How low can the lattice energy of rigid-ion LiGaO₂ be, over all crystal structures?

Ions are modelled as classical hard spheres with central point charges: Li⁺ of radius 0.75 Å, Ga³⁺ of radius 0.6 Å and O²⁻ of radius 1.4 Å. Two ions that don't overlap have the energy Z_i Z_j/r, with r in Å, so the unit is e²/(4πε₀ Å), about 14.4 eV. The radii only define a model, which needn't reproduce a real compound. Bound E₀, the infimum of the Ewald energy per formula unit over all periodic arrangements with the composition LiGaO₂, at any density and with any cell.

Bounds are rounded outwards (lower ones down, upper ones up), and the separate crystals' energies up. Gaps come from the printed bounds, as does the final percentage saved, which is rounded up.

Onsager spreads each charge over its ion's surface. By Newton's theorem no pair energy changes, and the total with the self-energies Z²/(2R) is a nonnegative field energy. So E₀ ≥ −(1/0.75 + 9/0.6 + 8/1.4)/2 ≈ −(1.3333 + 15 + 5.7143)/2 ≥ −11.03. Shells of like sign may overlap, since that only lowers their repulsion. So the cations' shells can grow by δ if the anions' shrink by δ. The best δ solves 1/(0.75 + δ)² + 9/(0.6 + δ)² = 8/(1.4 − δ)², and δ = 0.45 gives E₀ ≥ −(1/1.2 + 9/1.05 + 8/0.95)/2 ≈ −(0.8333 + 8.5714 + 8.4211)/2 ≥ −8.92.

The contact distances are Li–Li 1.5, Li–Ga 1.35, Li–O 2.15, Ga–Ga 1.2, Ga–O 2, O–O 2.8, and the radius ratios are 0.54 and 0.43. Each structure type (or its antitype) below has its free parameters tuned within a range and is shrunk until ions touch. Only the nearest shells are listed.
type | O around Li | O around Ga | touching, to 0.5% | volume (Å³) | E, at most
α-NaFeO₂ (c/a = 5.27) | 6 at 2.15, 6 at 3.58 | 6 at 2.00, 6 at 3.49 | Li–O, Ga–O, O–O | 35.6 | −7.396
γ-LiFeO₂ (c/a = 1.93) | 6 at 2.15, 8 at 3.64 | 2 at 2.00, 4 at 2.15 | Li–O, Ga–O | 38.3 | −7.211
chalcopyrite (c/a = 2.1) | 4 at 2.15, 4 at 3.80 | 4 at 2.00, 4 at 3.88 | Li–O, Ga–O | 54.7 | −7.000
The first is R-3m (hexagonal axes) with a = 2.860 and c/a = 5.273, Li at (0, 0, 0), Ga at (0, 0, 1/2), O at (0, 0, 0.242). Separate crystals, (1/2) Li₂O (fluorite type, −2.343 each) + (1/2) Ga₂O₃ (corundum type, −12.260 each), give −7.301.
The α-NaFeO₂ type lies 1.524 above the better smearing bound. No shells overlap in it, so all of that is field energy.

More generally, replace each pair energy by a smooth h_ij(r) that is no larger beyond contact. If the matrix of Fourier transforms ĥ_ij(k) is positive semidefinite, the sum of h over all pairs and self-pairs is a sum of squares over k, so E₀ ≥ −[h_LiLi(0) + h_GaGa(0) + 2h_OO(0)]/2. A semidefinite program takes h_ij as a Gaussian-smoothed pair energy plus a polynomial in r² times a Gaussian, and interval arithmetic verifies it. Its dual is the relaxed optimum, a set of neighbour shells (uncertified, and counted only above 0.02 neighbours) that no crystal need have. Gaps are relative to the best lattice energy found.
method | O touching Li | O touching Ga | h_LiLi(0), h_GaGa(0), h_OO(0) | lower bound | gap | seconds (per Gaussian width)
ionic radii | – | – | 1.333, 15.000, 2.857 | −11.03 | 49% | –
shifted radii | – | – | 0.833, 8.571, 4.211 | −8.92 | 21% | –
degree 3 | 3.17 | 9.08 | 0.712, 7.032, 4.140 | −8.012 | 8.3% | 1.1
degree 7 | 2.46 | 7.74 | 0.655, 6.544, 4.150 | −7.750 | 4.8% | 1.9
degree 15 | 2.4 | 7.57 | 0.6508, 6.5056, 4.1447 | −7.723 | 4.4% | 3.7
degree 23 | 2.4 | 7.57 | 0.651, 6.504, 4.145 | −7.723 | 4.4% | 6.2
So −7.723 ≤ E₀ ≤ −7.396.

nearest shells | relaxed optimum | α-NaFeO₂ type
Li around Li | 8.13 at 3.31, 0.39 at 4.19 | 6 at 2.86, 6 at 4.95
Ga around Li | 1.48 at 3.16, 6.54 at 5.18 | 6 at 3.01, 6 at 4.15
O around Li | 2.4 at 2.15, 3.05 at 3.64 | 6 at 2.15, 6 at 3.58
Ga around Ga | 12 at 3.01, 1.85 at 3.82 | 6 at 2.86, 6 at 4.95
O around Ga | 7.57 at 2.00, 11.5 at 3.48 | 6 at 2.00, 6 at 3.49
O around O | 12.2 at 2.80, 10.1 at 4.19 | 3 at 2.81, 6 at 2.86
Without the hard cores between like charges, the bound falls to −7.953, and the optimum has O–O pairs at 2.49.

So forming LiGaO₂ from the separate crystals above can save at most 5.8% of their lattice energy.